Ground state of a quantum graph with three independent loops and three Dirichlet ends

The wires are AD, AG, BC, BE, BI, CD, CO, DO of length 1; AB, DG, EF, EH, GI, IO of length 2. On each, the Hamiltonian is −d²/dx². At an end marked O, ψ = 0. At the vertices A to I, ψ is continuous and its outgoing slopes add up to zero. Bound the lowest level λ₁.

Bounds are rounded outwards (lower ones down, upper ones up), and the tabulated energies are rounded up. Gaps come from the printed bounds.

The total length is 20, and cutting BE, EF or EH would isolate a part from O, so rearrangement onto an interval with one free end gives λ₁ ≥ π²/1600 ≥ 0.00616.

The torsion function w solves −w″ = 1. Its vertex values, named after the vertices, obey Σ(own − neighbour's)/ℓ = Σℓ/2, summed over a vertex's wires, of lengths ℓ:

5A − B − 2D − 2G = 4
−A + 7B − 2C − 2E − 2I = 5
−2B + 6C − 2D = 3
−2A − 2C + 7D − G = 5
−2B + 4E − F − H = 5
−E + F = 2
−2A − D + 4G − I = 5
−E + H = 2
−2B − G + 4I = 5

So (A, B, C, D, E, F, G, H, I) = (1595, 1799, 1050, 1108, 2528, 2852, 1656, 2852, 1516)/162.

wire | ℓ | w, with x from the first end | maximum | ∫w | ∫w²
AB | 2 | 1595/162 + 44x/27 − x²/2 | 11.17 at x = 44/27 | 21.62 | 234.0
AD | 1 | 1595/162 − 203x/81 − x²/2 | 9.846 at A | 8.43 | 71.8
AG | 1 | 1595/162 + 71x/81 − x²/2 | 10.23 at x = 71/81 | 10.12 | 102.4
BC | 1 | 1799/162 − 334x/81 − x²/2 | 11.10 at B | 8.88 | 80.6
BE | 1 | 1799/162 + 5x − x²/2 | 15.60 at E | 13.44 | 182.3
BI | 1 | 1799/162 − 101x/81 − x²/2 | 11.10 at B | 10.31 | 106.7
CD | 1 | 175/27 + 139x/162 − x²/2 | 6.850 at x = 139/162 | 6.74 | 45.5
DG | 2 | 554/81 + 218x/81 − x²/2 | 92/9 at G | 17.73 | 159.1
EF | 2 | 1264/81 + 2x − x²/2 | 17.605 at F | 33.88 | 574.5
EH | 2 | 1264/81 + 2x − x²/2 | 17.605 at H | 33.88 | 574.5
GI | 2 | 92/9 + 46x/81 − x²/2 | 10.38 at x = 46/81 | 20.25 | 205.1
CO | 1 | 175/27 − 323x/54 − x²/2 | 175/27 at C | 3.32 | 14.6
DO | 1 | 554/81 − 1027x/162 − x²/2 | 6.840 at D | 3.50 | 16.2
IO | 2 | 758/81 − 298x/81 − x²/2 | 9.358 at I | 10.02 | 64.9

For a positive function, the least value of −w″/w is a lower bound (Barta), so λ₁ ≥ 1/max w ≥ 0.05680. As a trial state, w gives λ₁ ≤ ∫w/∫w² ≈ 202.1/2432, at most 0.08311.

Grounding one more vertex (ψ = 0 there) gives a lowest level of at most λ₂. The new torsion function peaks at 12.62 for A, 13/2 for B, 13.01 for C, 316/23 for D, 6.385 for E, 9.072 for F, 13.25 for G, 9.072 for H and 154/13 for I. With E grounded it has A = 4841/838, B = 3181/838, C = 1323/419, D = 1750/419, F = 2, G = 2668/419, H = 2, I = 1986/419 and peaks on GI, so Barta gives λ₂ ≥ 0.156.

With more digits, the energy of w is 202.114/2431.97 ≈ 0.083107, and its variance is 20/2431.97 − 0.083107² ≈ 0.001317. Temple's bound is 0.083107 − 0.001317/(0.156 − 0.083107), so λ₁ ≥ 0.06503, above Barta's 0.05680. Each further step solves −v″ = w and replaces w by v. The table gives its energy and variance, and Temple's bound both with λ₂ ≥ 0.156 and with λ₂ ≥ 0.243, which an exact count of levels proves.

step | upper | variance | lower, with 0.156 | with 0.243 | smaller gap/upper | time so far
1 | 0.0831073 | 0.001317 | 0.06503 | 0.07487 | 9.9% | <1 ms
2 | 0.079618 | 6.52×10⁻⁵ | 0.07876 | 0.07921 | 0.51% | 2 ms
3 | 0.0792665 | 6.8×10⁻⁶ | 0.079177 | 0.079224 | 0.054% | 4 ms
4 | 0.0792294 | 7.23×10⁻⁷ | 0.0792199 | 0.0792249 | 0.0057% | 7 ms